Sum-rule bounds on the π polarizability of [4]radialene

[4]Radialene, C₈H₈, is the planar ring C(CH₂)–C(CH₂)–C(CH₂)–C(CH₂), numbered 1 to 4 in that order, with C5 on C1, C6 on C2, C7 on C3 and C8 on C4. The ring atoms lie on a circle in the yz plane, with z pointing from its centre to C1 and numbers increasing from +z towards +y, and outside bonds are radial (120° angles within substituents). Its bonds, and their symmetric copies, are C1–C2 = 1.50, C1–C5 = 1.34 and C–H = 1.09 Å. Ĥ is the Coulomb Hamiltonian of 8 π electrons (48 more are frozen) in 8 orbitals: π₁² π₂² π₃² π₄² of Hartree–Fock (RHF) in cc-pVDZ, and the 4 virtual π combinations closest to the STO-3G space. Its rounded integrals define a finite-basis problem, not the continuum one. Energies are in Eh, with totals counted from E(RHF) = −307.511 Eh. The Fock levels are π₁ −0.514, π₂ −0.371, π₃ −0.371, π₄ −0.297, π₅ 0.155, π₆ 0.293, π₇ 0.293 and π₈ 0.483. Percentages are uncertified weights of vectors in excitations i → a of the RHF determinant (only the largest are listed).

ψ is the lowest of 492 ¹Ag states (in D₂h). An excited state n, at ω above it, has strength s = |⟨n|Z|ψ⟩|², where Z sums the electrons' coordinates. Bound α_zz = 2Σs/ω in atomic units, from the sums m_k = Σsωᵏ, which are expectation values in ψ, and a sharp floor under ω. Bounds are rounded outwards. Widths are taken from the printed bounds; other table entries, intermediate steps and diagnostics use unrounded values.

Z takes ψ into 432 excited ¹B₁u states, as 48% π₃ → π₅ and 39% π₄ → π₇. The lowest (35% π₃ → π₅) has ω ≥ Δ = 0.306. Both ψ and Δ come from an untimed diagonalization, and are then verified. The sums are m₀ = 5.66295, m₁ = 2.34533, m₂ = 0.988599 and m₃ = 0.430432. Putting every ω at Δ gives Unsöld's α_zz ≤ 2m₀/Δ = 11.326/0.306 ≈ 37.1. The mean is a₁ = m₁/m₀ = 0.41415, so by convexity α_zz ≥ 11.326/0.41415 ≈ 27.34. With the variance b₁² = m₂/m₀ − a₁² ≈ 0.00305, the worst case is a 2×2 matrix with elements a₁, b₁ and a* that has one level at Δ. That needs a* = 0.306 + 0.00305/(0.41415 − 0.306) ≈ 0.3342, so α_zz ≤ 11.326/(0.41415 − 0.00305/0.3342) ≈ 27.97. From m₃ the true element is a₂ ≈ 0.8018, and 11.326/(0.41415 − 0.00305/0.8018) > 27.600 is a lower bound again. In general the sums through m_2k fix k Lanczos steps, and α_zz = 2m₀/(a₁ − b₁²/(a₂ − b₂²/…)). As the derivatives of 1/ω alternate in sign, this is too low when cut off after a_k (Gauss), and too high when closed by the a* that puts a pole at Δ (Radau):
k | a_k | b_k | a* | α_zz ≥ | ≤ | width/middle
1 | 0.4142 | 0.05522 | 0.3342 | 27.34 | 27.97 | 2.3%
2 | 0.8018 | 0.3254 | 0.5324 | 27.600 | 27.686 | 0.31%
3 | 0.9049 | 0.4443 | 0.8359 | 27.644 | 27.664 | 0.072%
4 | 1.096 | 0.4138 | 0.9641 | 27.6576 | 27.6613 | 0.013%

The 4 steps take 2 ms. At k = 2, Gauss puts the rounded strengths 5.555 at 0.406 and 0.108 at 0.810, and Radau 0.444 at 0.306, 5.187 at 0.420 and 0.032 at 1.023. The uncertified spectrum's main lines are 0.268 at 0.307 (35% π₃ → π₅), 5.24 at 0.412 (46% π₄ → π₇) and 0.0497 at 0.560 (11% π₄ → π₇). Radau's pole at Δ gives 10% of its bound, and the real level 6.3% of α_zz. The upper side has 29% of the unrounded slack. The oscillator strengths sum to 2m₁ = 4.69, against 8 active electrons.

At a frequency ν < 0.306, 2/ω becomes 1/(ω − ν) + 1/(ω + ν). At k = 4, the ν² coefficient of α_zz lies in [169.14, 169.64], and α_zz(ν) in:
ν | k = 1 | k = 2 | k = 4
0.092 | [28.76, 29.65] | [29.08, 29.23] | [29.1701, 29.1795]
0.18 | [33.7, 36.1] | [34.28, 34.80] | [34.558, 34.626]
0.28 | [50.3, 81.0] | [52.3, 62.5] | [54.7, 58.8]